Cutting planes from counting electrons and coupling spins: 5 electrons in 7 orbitals of GaGe at 4.95 Å

GaGe, with its nuclei 4.95 Å apart along z. We keep 5 electrons in 7 atom-centred combinations of ROHF/def2-SVP orbitals of the doublet, and freeze the other 58. They are 1 = s(Ga), 2 = px(Ga), 3 = px(Ge), 4 = py(Ge), 5 = py(Ga), 6 = pz(Ge), 7 = pz(Ga).

H = Σ h_pq E_pq + ½ Σ (pq|rs)(E_pq E_rs − δ_qr E_ps), where E_pq = a_p†a_q + b_p†b_q, and a and b annihilate up and down electrons. Our bounds are for this finite model, defined by these rounded integrals, with h_pq = h_qp, (pq|rs) = (qp|rs) = (rs|pq) and all others zero. All energies are in millihartree.
h11 = −1328, h22 = −973, h33 = −885, h44 = −887, h55 = −989, h66 = −911, h77 = −1005, h16 = 5, h17 = −37, h23 = 12, h45 = −1, h67 = 11
(11|11) = 374, (11|22) = 314, (11|33) = 106, (11|44) = 104, (11|55) = 325, (11|66) = 110, (11|77) = 326, (22|22) = 299, (22|33) = 105, (22|44) = 103, (22|55) = 273, (22|66) = 108, (22|77) = 273, (33|33) = 335, (33|44) = 299, (33|55) = 103, (33|66) = 309, (33|77) = 111, (44|44) = 341, (44|55) = 102, (44|66) = 311, (44|77) = 109, (55|55) = 317, (55|66) = 107, (55|77) = 281, (66|66) = 363, (66|77) = 117, (77|77) = 318
(12|12) = 65, (15|15) = 69, (17|17) = 69, (23|23) = 1, (25|25) = 17, (27|27) = 17, (34|34) = 19, (36|36) = 20, (46|46) = 20, (57|57) = 18, (67|67) = 1
(11|23) = −8, (11|45) = −1, (11|67) = 3, (22|17) = 2, (22|23) = −6, (22|45) = −1, (22|67) = 2, (33|16) = 2, (33|17) = 16, (33|23) = −5, (33|67) = 1, (44|16) = 2, (44|17) = 16, (44|23) = −4, (44|67) = 1, (55|17) = 1, (55|23) = −5, (55|45) = −1, (55|67) = 2, (66|16) = 3, (66|17) = 19, (66|23) = −4, (66|67) = 1, (77|16) = −1, (77|17) = 1, (77|23) = −5, (77|45) = −1, (77|67) = 2
(12|13) = −3, (12|27) = 1, (12|36) = −1, (12|37) = 1, (14|15) = −1, (15|46) = −1, (15|47) = 1, (15|57) = 1, (16|17) = 2, (17|23) = 1, (17|45) = 1, (17|67) = −2, (27|36) = −1, (46|57) = −1

How far can a lower bound on the energy E of the lowest doublet be raised by linear inequalities that can be derived by hand, with no new matrix conditions? The variational 2-RDM (two-electron reduced density matrix) lower bound, or bootstrap, is a semidefinite program. Its unknowns are the one- and two-body moments (expectation values), and it minimizes ⟨H⟩ under conditions that the true state meets. The moments that it finds, the minimizer, need not be those of any state. They can be taken real, and averaged over spin rotations and the changes of orbitals' signs that leave H unchanged. For an open shell, averaging over rotations makes the program smaller but the bound weaker. We start with the sum rules ⟨N⟩ = 5, ⟨E_pq N⟩ = 5⟨E_pq⟩ and ⟨S²⟩ = ¾, and with ⟨O†O⟩ ≥ 0 for every O that removes two electrons (the P condition), adds two (Q) or moves one (G). At each step we try several further conditions, and keep the cheapest that gains at least half as much as the best.

For orbital 1, say, α1 = a1†a1, β1 = b1†b1, α1′ = 1 − α1, n1 = E11, q1 = n1 − 1, S1 is its spin, and z1, s1 and d1 project on zero, single and double occupation. A configuration lists the number of electrons in each orbital. The upper bound comes from a truncated configuration-interaction (CI) trial state, here CI in the configurations 2101010, 0101210 and 0101012, at −3575.570. Its main configurations, with their weights rounded down, are 2101010 97.5%, 0101210 1.2%, 0101012 1.2%. We build several such states with the help of full CI, which is affordable here, and pick one with a small error. Full CI also guides the search, by showing how much is left to gain. Numbers are computed in floating point unless they are called proved. Proved bounds are rounded outwards. Unproved energies and gains can be off by 1 in their last digit, as we round them so that they add up. Working uses the printed numbers, an expectation value given without working uses the unrounded moments, and a 0 may be a small number rounded.

Step 1. P, Q and G give −3591.519, which leaves a gap of 15.949. We show a few of the moments, rounded, in units of 10⁻³. We mostly pick ones that differ a lot from the trial state's, or that a test below depends on.
moment | meaning | trial state | minimizer
q2 | excess electrons in px(Ga) | 0 | −755
s2 | px(Ga) singly occupied | 1000 | 222
z1 | s(Ga) empty | 25 | 42
n3q4 | electrons in px(Ge) times excess electrons in py(Ge) | 0 | −128
n3q6 | electrons in px(Ge) times excess electrons in pz(Ge) | 0 | −174
q2n5 | excess electrons in px(Ga) times electrons in py(Ga) | 0 | −334
E21² | a pair from s(Ga) to px(Ga) | 0 | −207
Against the trial state, the minimizer changes the terms of H that move no electrons by +4.10. Among the others, it saves most on moving a pair from s(Ga) to px(Ga) (−13.46), then an electron from pz(Ge) to pz(Ga) (−6.01).

To find the numbered tests, we scan thousands of simple inequalities at the minimizer, and pick a few that it breaks, favouring short ones with a large estimated gain.

(1) X = n3 + q4 + q6, the electrons in px(Ge), py(Ge) and pz(Ge) less 2, takes integer values, so X² ≥ X.
⟨X⟩ = ⟨n3 + q4 + q6⟩ = 388 + (−71) + (−114) = 203
⟨X²⟩ = ⟨2 + n3 + 2 d3 − s4 − s6 + 2 n3q4 + 2 n3q6 + 2 q4q6⟩ = 2000 + 388 + 2(0) − 929 − 884 + 2(−128) + 2(−174) + 2(48) = 67
⟨½X(X − 1)⟩ = ½(67) − ½(203) = −68, which is impossible. The trial state gives 0.

(2) The spin of s(Ga) can't pair fully with px(Ge), py(Ge) and pz(Ge) at once. They have spin j ≤ 3/2, and its product with a spin ½ is at least −(j + 1)/2. So S1·(S3 + S4 + S6) ≥ −(5/4) s1.
⟨(5/4) s1 + S1·S3 + S1·S4 + S1·S6⟩ = (5/4)(3) + (−9) + (−26) + (−25) ≈ −56, which is impossible. The trial state gives 0.

(3) X = β2 + β5 + β7 − α1′ takes integer values, so X(X − 1) ≥ 0.
⟨½X(X − 1)⟩ = ⟨α1′ − α1′β2 − α1′β5 − α1′β7 + β2β5 + β2β7 + β5β7⟩ = 44 − 21 − 28 − 27 + 0 + 7 + 4 = −21, which is impossible. The trial state gives 0.

A condition's cost is its number of Lagrange multipliers: one for an equation or inequality, and r(r + 1)/2 for each spin block with r rows, which makes 3724 for P, Q and G. Its gain is the rise in the bound when we add it and solve again.
condition | cost | gain
(1) alone | 1 | 4.437
(2) alone | 1 | 1.622
(3) alone | 1 | 3.310
(1) for every choice of orbitals | 35 | 4.497
We keep (1) alone, and the gap falls to 11.512.

Step 2. The unit is now 10⁻⁴.
moment | meaning | trial state | minimizer
q2 | excess electrons in px(Ga) | 0 | −6105
s2 | px(Ga) singly occupied | 10000 | 3703
z1 | s(Ga) empty | 248 | 434
S1·S7 | spin correlation of s(Ga) and pz(Ga) | 0 | 137
E21² | a pair from s(Ga) to px(Ga) | 0 | −1816

(4) The spin of s(Ga) can't pair fully with py(Ge) and pz(Ge) at once. They have spin j ≤ 1. So S1·(S4 + S6) ≥ −s1.
⟨s1 + S1·S4 + S1·S6⟩ = 45 + (−323) + (−283) = −561, which is impossible. The trial state gives 0.

(5) W = S1·S4 − 3 S1·S7 vanishes unless s(Ga) has an unpaired electron. If only orbital 4 has one too, W ≥ −¾, and if only 7 has, W ≥ −¾. If both have, W is −½ in the quartet and ½ ± ½√13 in the doublets. So, rounding down, W ≥ −(11/8) s1.
⟨(11/8) s1 + S1·S4 − 3 S1·S7⟩ = (11/8)(45) + (−323) − 3(137) ≈ −672, which is impossible. The trial state gives 0.

(6) The spin of pz(Ga) can couple to s(Ga) only while that holds one electron, and S1·S7 is −¾ in a singlet and ¼ in a triplet. So S1·S7 ≤ ¼ s1.
⟨¼ s1 − S1·S7⟩ = ¼(45) − 137 ≈ −126, which is impossible. The trial state gives 0.

A triangle inequality says that the probabilities of an occupation pattern on three spin orbitals and of its opposite have a nonnegative sum.
condition | cost | gain
(4) alone | 1 | 1.033
(5) alone | 1 | 0.826
(6) alone | 1 | 0.480
(3) alone | 1 | 0.000
(2) alone | 1 | 1.379
(6) for every choice of orbitals | 42 | 2.390
(4) for every choice of orbitals | 105 | 1.381
(5) for every choice of orbitals | 210 | 2.396
all triangle inequalities | 728 | 1.923
The last addition has cut the gain of (3) from 3.310 to 0.000. We keep (2) alone, and the gap falls to 10.133.

Step 3.
moment | meaning | trial state | minimizer
q2 | excess electrons in px(Ga) | 0 | −5763
s2 | px(Ga) singly occupied | 10000 | 4068
z1 | s(Ga) empty | 248 | 378
S1·S2 | spin correlation of s(Ga) and px(Ga) | 0 | 111
E21² | a pair from s(Ga) to px(Ga) | 0 | −1597

(7) While s(Ga) holds one electron, the other orbitals have spin 0 or 1, to make ½ in all. Then S1·S = ½(S² + S1² − (S − S1)²) is ¾ or −¼. So S1·S ≤ ¾ s1.
⟨S1·S⟩ = ⟨¾ s1 + S1·S2 + S1·S3 + S1·S4 + S1·S5 + S1·S6 + S1·S7⟩ = ¾(51) + 111 + 57 + (−100) + 42 + (−21) + 105 ≈ 232
⟨¾ s1 − S1·S⟩ = ¾(51) − 232 ≈ −194, which is impossible. The trial state gives 0.

(8) The spin of px(Ga) can couple to s(Ga) only while that holds one electron. So S1·S2 ≤ ¼ s1.
⟨¼ s1 − S1·S2⟩ = ¼(51) − 111 ≈ −98, which is impossible. The trial state gives 0.

(9) W = S1·S6 − 3 S1·S7 vanishes unless s(Ga) has an unpaired electron. If only orbital 6 has one too, W ≥ −¾, and if only 7 has, W ≥ −¾. If both have, W is −½ in the quartet and ½ ± ½√13 in the doublets. So, rounding down, W ≥ −(11/8) s1.
⟨(11/8) s1 + S1·S6 − 3 S1·S7⟩ = (11/8)(51) + (−21) − 3(105) ≈ −266, which is impossible. The trial state gives 0.

condition | cost | gain
(7) alone | 1 | 1.013
(8) alone | 1 | 0.080
(9) alone | 1 | 0.122
(7) for every choice of orbitals | 7 | 1.013
(8) for every choice of orbitals | 42 | 1.107
(6) for every choice of orbitals | 42 | 1.107
(9) for every choice of orbitals | 210 | 1.017
(5) for every choice of orbitals | 210 | 1.017
We keep (7) alone, and the gap falls to 9.120.

Step 4.
moment | meaning | trial state | minimizer
q2 | excess electrons in px(Ga) | 0 | −5941
s2 | px(Ga) singly occupied | 10000 | 3911
n3q4 | electrons in px(Ge) times excess electrons in py(Ge) | 0 | −1071
S4·S5 | spin correlation of py(Ge) and py(Ga) | 0 | −512
E21² | a pair from s(Ga) to px(Ga) | 0 | −1543
Against the trial state, the minimizer changes the terms of H that move no electrons by +12.38. Among the others, it saves most on moving a pair from s(Ga) to px(Ga) (−10.03), then an electron from pz(Ge) to pz(Ga) (−9.93).

(10) X = n3 + q4, the electrons in px(Ge) and py(Ge) less 1, takes integer values, so X² ≥ X.
⟨X⟩ = ⟨n3 + q4⟩ = 2714 + (−839) = 1875
⟨X²⟩ = ⟨1 + n3 + 2 d3 − s4 + 2 n3q4⟩ = 10000 + 2714 + 2(8) − 9158 + 2(−1071) = 1430
⟨½X(X − 1)⟩ = ½(1430) − ½(1875) = −222.5, which is impossible. The trial state gives 0.

(11) The spin of py(Ga) can't pair fully with px(Ge), py(Ge) and pz(Ge) at once. They have spin j ≤ 3/2. So S5·(S3 + S4 + S6) ≥ −(5/4) s5.
⟨(5/4) s5 + S3·S5 + S4·S5 + S5·S6⟩ = (5/4)(838) + (−431) + (−512) + (−435) = −330.5, which is impossible. The trial state gives 0.

condition | cost | gain
(10) alone | 1 | 0.167
(11) alone | 1 | 0.038
(10) and (11) | 2 | 0.212
(10) for every choice of orbitals | 21 | 0.186
(8) for every choice of orbitals | 42 | 0.094
(6) for every choice of orbitals | 42 | 0.094
We keep (10) alone, and the gap falls to 8.953.

In one more step we solve with 7 conditions, but the one that we would keep narrows the gap by under 1%. We stop without it.

Erdahl's T1 condition is ⟨O†O + OO†⟩ ≥ 0 for any sum O of products of three annihilators. The three-body terms cancel. T2 is like T1, but for products of a creator followed by two annihilators. T2′ extends T2 by letting each of its two squares add its own single annihilators, on any of the same orbitals, to O.
These four additions cost 4, and close 44% of the gap. Leaving out each addition in turn would lose 4.717, 2.341, 1.031 and 0.167. For comparison, P, Q and G would leave 13.441 with all of T1 at a cost of 6958, or 6.960 with all of T2′ at a cost of 74781. On top of all of T2′, our inequalities would still gain 2.595, so it doesn't imply them all.

For the member of the multiplet with Sz = S, which S₊ annihilates, instead of the average over rotations, P, Q and G alone would cost 10675 and leave an energy gap of 12.112.

For the conditions that we kept, the Lagrange multipliers write H as a constant plus terms with nonnegative expectation values (a sum-of-squares certificate, too long to print). Rounding them and the trial state, checking in exact arithmetic and rounding the result outwards proves −3584.524 ≤ E ≤ −3575.569.
Evaluating the certificate in the trial state shows where the remaining gap is, rounded so as to add up: 3.066 in P, 0.824 in Q and 5.063 in G. The other conditions have under 0.001 each. Full CI gives −3577.693, so 2.123 of the gap is the trial state's own error.